Model of an ion on a combination sideband and a blue sideband: lowest level of a sector

A doublet (σz = ±1, σ₊ = σ₋† = |↑⟩⟨↓|) couples to untruncated oscillators a and b. In units of a's quantum,
H = a†a + b†b + 2.5σz + 0.25(abσ₊ + a†b†σ₋) + 0.6(a†σ₊ + aσ₋).
Enclose the lowest energy E among the states that H connects to |0,0,↓⟩ (no quanta in a, none in b).

Bounds are rounded outwards (lower ones down, upper ones up). Gaps, misses and percentage errors come from the printed numbers.

abσ₊ annihilates |0,0,↓⟩, and a†σ₊ and a†b†σ₋ alternately generate |0,0,↓⟩, |1,0,↑⟩, |2,1,↓⟩, |3,1,↑⟩, |4,2,↓⟩, …. In this chain d(n) = ⟨n|H|n⟩ and β(n) = ⟨n−1|H|n⟩², counting sites from 0.
|2j,j,↓⟩: d(2j) = 2j + j − 2.5 = 3j − 2.5, β(2j) = 0.0625j(2j).
|2j+1,j,↑⟩: d(2j+1) = (2j+1) + j + 2.5 = 3j + 3.5, β(2j+1) = 0.36(2j+1).
Thus d = −2.5, 3.5, 0.5, 6.5, 3.5, 9.5, 6.5, 12.5, … and β = 0, 0.36, 0.125, 1.08, 0.5, 1.8, 1.125, 2.52, ….

For any weight q > 0, a link can lower the energy by at most qψ(n)² + (β/q)ψ(n−1)², by a completed square. So H ≥ diag R, with R(n) = d(n) − q(n) − β(n+1)/q(n+1) and q(0) = 0. The weights q(2j) = 1.25(2j) and q(2j+1) = 1.25(2j+1) give
R(2j) = 3j − 2.5 − 1.25(2j) − 0.288 = 0.5j − 2.788,
R(2j+1) = 3j + 3.5 − 1.25(2j+1) − 0.05(j+1) = 0.45j + 2.2.
So R = −2.788, 2.2, −2.288, 2.65, −1.788, … and E ≥ R(0) = −2.788.

Now keep sites 0 to 3 exact. Beyond site 3, R(n) ≥ R(4) = −1.788 ≥ x = −2.56, so there the pivots of H − x, eliminated inwards by p(n) = d(n) − x − β(n+1)/p(n+1), are at least q(n). From q(4) = 5, rounding down:
p(3): 9.06 − 0.5/5 → 8.96
p(2): 3.06 − 1.08/8.96 → 2.9394
p(1): 6.06 − 0.125/2.9394 → 6.0174
p(0): 0.06 − 0.36/6.0174 → 0.0001
All are positive, so E ≥ −2.56. The state ψ = (100, −10, 1) has Σψ² = 10101 and Σdψ² = −25000 + 350 + 0.5 = −24649.5, and the links subtract 2(1000√0.36 + 10√0.125) ≥ 1207, so ⟨H⟩ ≤ (−24649.5 − 1207)/10101 ≤ −2.5597.

The coupling lowers the level by S = d(0) − E ≈ 0.0598. Each row is a separate certificate, whose pivots keep more digits than the worked ones.
last site kept | lower (pivots) | upper (chain cut there) | gap/S | time
1 | −2.55991 | −2.55941 | 0.0084 | 3 ms
2 | −2.559853 | −2.559811 | 7.0e-4 | 4 ms
3 | −2.55982750 | −2.55982730 | 3.3e-6 | 3 ms
4 | −2.5598274698 | −2.5598274618 | 1.3e-7 | 3 ms

The bound −2.788 misses by 382% of S, of which 22% is ⟨R⟩ − R(0) and 78% the dropped squares. Uncertified, ⟨a†a⟩ ≈ 0.0101, ⟨b†b⟩ ≈ 1.44e-4 and ⟨σz⟩ ≈ −0.980.

Second-order perturbation theory about site 0 gives −2.5 − 0.36/6 ≈ −2.5600000, which is too low by 0.29% of S. Fourth order adds (0.36/6²)(0.36/6 − 0.125/3) ≈ 0.0001833, and the sum, −2.5598167, is too high by 0.018% of S.

With the couplings scaled by λ, new round weights, and the miss and S taken from each row's upper bound:
λ | bound from the least R | E | its miss/S
0.25 | −2.51800 | [−2.50375, −2.50374] | 381%
0.5 | −2.5720 | [−2.5150, −2.5149] | 383%
1.5 | −3.148 | [−2.635, −2.634] | 384%
2 | −3.652 | [−2.738, −2.737] | 386%
3 | −5.092 | [−3.035, −3.034] | 385%